Boundary terms in a cluster bound for the spinless t–V model on the sawtooth chain at n = 5/6

Spinless fermions move on an infinite one-dimensional lattice with sites A and B in each cell. Each cell's bonds, with the far end's cell offset in brackets, are of two types:
  α (base): A–A(1), with t = 1
  β (teeth): A–B, B–A(1), with t = 2
Coordination numbers are 4 for A, and 2 for B.

  H = Σ_bonds [−t T_ij + V n_i n_j],

with T_ij = c†_i c_j + h.c. and n_i = c†_i c_i. Here V = 1. There are n = 5/6 fermions per site, or 5/3 per cell, and e is the ground-state energy per site.

Take the cluster A0 B0 A1 B1 A2 B2 A3 B3, with sites numbered 1 to 8 in that order. Sites are named by position, so B1 is site B of cell 1. Which equalities between the means of equivalent operators raise its lower bound on e most, starting from equal weights?

Bounds are rounded outwards (lower ones down, upper ones up), and a tiny safety margin can shift even round values. Gaps and percentages come from the printed numbers.

Averaging a ground state over the lattice's symmetries keeps its energy and gives equivalent terms equal means. So if a cluster operator h has the same total coefficient, for each type of term, as one cell of H − μ Σ n_i, then 2e − (5/3)μ = ⟨h⟩, which is at least the lowest level λ of h over all sectors of particle number. Each bound has its own best μ, and a cluster's means refer to a mixture of the lowest states of h with the right density. The cluster has the bonds α 13 35 57, β 12 23 34 45 56 67 78. Equal weights give
  h = −(1/3)(T_13 + T_35 + T_57) − (4/7)(T_12 + T_23 + T_34 + T_45 + T_56 + T_67 + T_78) + (1/3)(n_1 n_3 + n_3 n_5 + n_5 n_7) + (2/7)(n_1 n_2 + n_2 n_3 + n_3 n_4 + n_4 n_5 + n_5 n_6 + n_6 n_7 + n_7 n_8) − μ[0.25(n_1 + n_2 + n_3 + n_4 + n_5 + n_6 + n_7 + n_8)],
and e ≥ 0.326989 at μ ≈ 6.09. The largest sector has 70 states. Some of the means that should agree are (uncertified)
  T_13 0.048, T_35 0.642, T_57 0.132;
  n_1 n_3 0.506, n_3 n_5 0.130, n_5 n_7 0.469;
  T_12 −0.020, T_23 0.473, T_34 0.166, T_45 0.192, T_56 0.459, T_67 −0.055, T_78 0.007;
  n_1 n_2 0.882, n_2 n_3 0.391, n_3 n_4 0.455, n_4 n_5 0.426, n_5 n_6 0.375, n_6 n_7 0.887, n_7 n_8 0.989;
  n_1 0.998, n_3 0.507, n_5 0.478, n_7 0.991;
  n_2 0.883, n_4 0.914, n_6 0.896, n_8 0.999.

Upper bounds come from trial states. Uncorrelated sites, filled at random, have energy 25/24. A Hartree–Fock state in a doubled cell (densities that differ by up to 0.44 on equivalent sites) gives e ≤ 0.500001. A matrix-product state of bond dimension 3 gives e ≤ 0.500001. A gap is the distance from a lower bound to 0.500001, relative to the energy 25/24 − 0.500001 ≈ 0.541666 gained over the uncorrelated sites.

If operators F and G are equivalent in the lattice, a multiple of F − G may be added to h, and the best one forces ⟨F⟩ = ⟨G⟩. For the five types of operator whose means disagree most, among simple ones on up to three orbitals, imposing just the most violated relation gives
  n_7 n_8 − n_5 n_6, with mean 0.614: e ≥ 0.337292;
  n_8 T_35 − n_6 T_13, with mean 0.597: e ≥ 0.344059;
  n_7 T_35 − n_5 T_13, with mean 0.597: e ≥ 0.344466;
  T_35 − T_13, with mean 0.594: e ≥ 0.343784;
  n_6 T_35 − n_4 T_13, with mean 0.591: e ≥ 0.343862.
Each step below makes such trials and keeps the best, reoptimizing all coefficients. An arrow is a translation, and ~ another symmetry.
step | F | G | their sites | ⟨F⟩, ⟨G⟩ before | both after | lower bound | its rise as a share of the starting gap
1 | n_7 T_35 | n_5 T_13 | A3 A1 A2 → A2 A0 A1 | 0.643, 0.046 | 0.151 | 0.344466 | 10%
2 | n_1 T_23 | n_3 T_12 | A0 B0 A1 ~ A1 A0 B0 | 0.634, −0.066 | 0.002 | 0.369603 | 15%
3 | n_1 n_2 | n_5 n_6 | A0 B0 → A2 B2 | 0.956, 0.180 | 0.681 | 0.406621 | 21%
4 | n_6 n_7 n_8 | n_2 n_3 n_4 | B2 A3 B3 → B0 A1 B1 | 0.895, 0.235 | 0.481 | 0.432460 | 15%
5 | T_78 | T_56 | A3 B3 → A2 B2 | 0.381, −0.056 | 0.244 | 0.453144 | 12%
6 | n_2 T_35 | n_4 T_57 | B0 A1 A2 → B1 A2 A3 | 0.374, −0.237 | 0.031 | 0.454122 | 0.6%
7 | n_3 n_4 n_8 | n_2 n_6 n_7 | A1 B1 B3 ~ B0 B2 A3 | 0.671, 0.457 | 0.620 | 0.468046 | 8.0%
8 | n_8 T_56 | n_4 T_67 | B3 A2 B2 ~ B1 B2 A3 | 0.241, 0.072 | 0.240 | 0.471575 | 2.0%
9 | n_4 n_5 | n_6 n_7 | B1 A2 → B2 A3 | 0.721, 0.597 | 0.645 | 0.480420 | 5.1%
10 | n_3 T_78 | n_7 T_23 | A1 A3 B3 ~ A3 B0 A1 | 0.210, 0.104 | 0.188 | 0.487595 | 4.1%
11 | n_8 T_47 | n_4 T_58 | B3 B1 A3 ~ B1 A2 B3 | −0.010, −0.201 | −0.049 | 0.487713 | 0.1%
12 | n_4 T_16 | n_6 T_38 | B1 A0 B2 → B2 A1 B3 | 0.022, −0.149 | 0.004 | 0.487859 | 0.1%

At step 2 the largest mismatch, 0.915 between n_6 n_7 n_8 and n_2 n_3 n_4, would have gained 0.007364, against 0.025137 for the one kept. Steps 1, 2, 4, 6, 7, 8, 10, 11 and 12 bring in operators that h did not contain. Rounded to three decimals, the final certificate, at μ = 6.073, adds to h
  −0.023(n_7 T_35 − n_5 T_13) + 0.001(n_1 T_23 − n_3 T_12) + 0.626(n_1 n_2 − n_5 n_6) + 0.814(n_6 n_7 n_8 − n_2 n_3 n_4) + 0.34(T_78 − T_56) + 0.065(n_2 T_35 − n_4 T_57) + 0.401(n_3 n_4 n_8 − n_2 n_6 n_7) + 0.186(n_8 T_56 − n_4 T_67) + 0.236(n_4 n_5 − n_6 n_7) + 0.21(n_3 T_78 − n_7 T_23) + 0.006(n_8 T_47 − n_4 T_58) + 0.002(n_4 T_16 − n_6 T_38).
With 0, 1, 2, … fermions the lowest levels are about 0.00, −3.02, −5.52, −7.32, −8.67, −9.07, −9.146, −9.147, −9.146. The proved minimum gives e ≥ [−9.146574 + 6.073 × 5/3]/2 ≥ 0.487546. A separate certificate, not shown, has less rounded coefficients, and its own minimum over all particle numbers gives 0.487859.

Optimizing the weights of H's terms imposes 22 relations and gives 0.499999. Whole families add next to nothing to that. The trials were of T_ij, n_i n_j and n_k n_i n_j, each alone, and of those on two orbitals together.

Result: 0.499999 ≤ e ≤ 0.500001, so the bounds meet to within a few units of the last digit. The lower bound comes from optimizing the weights of H's terms, by a separate certificate that is not shown.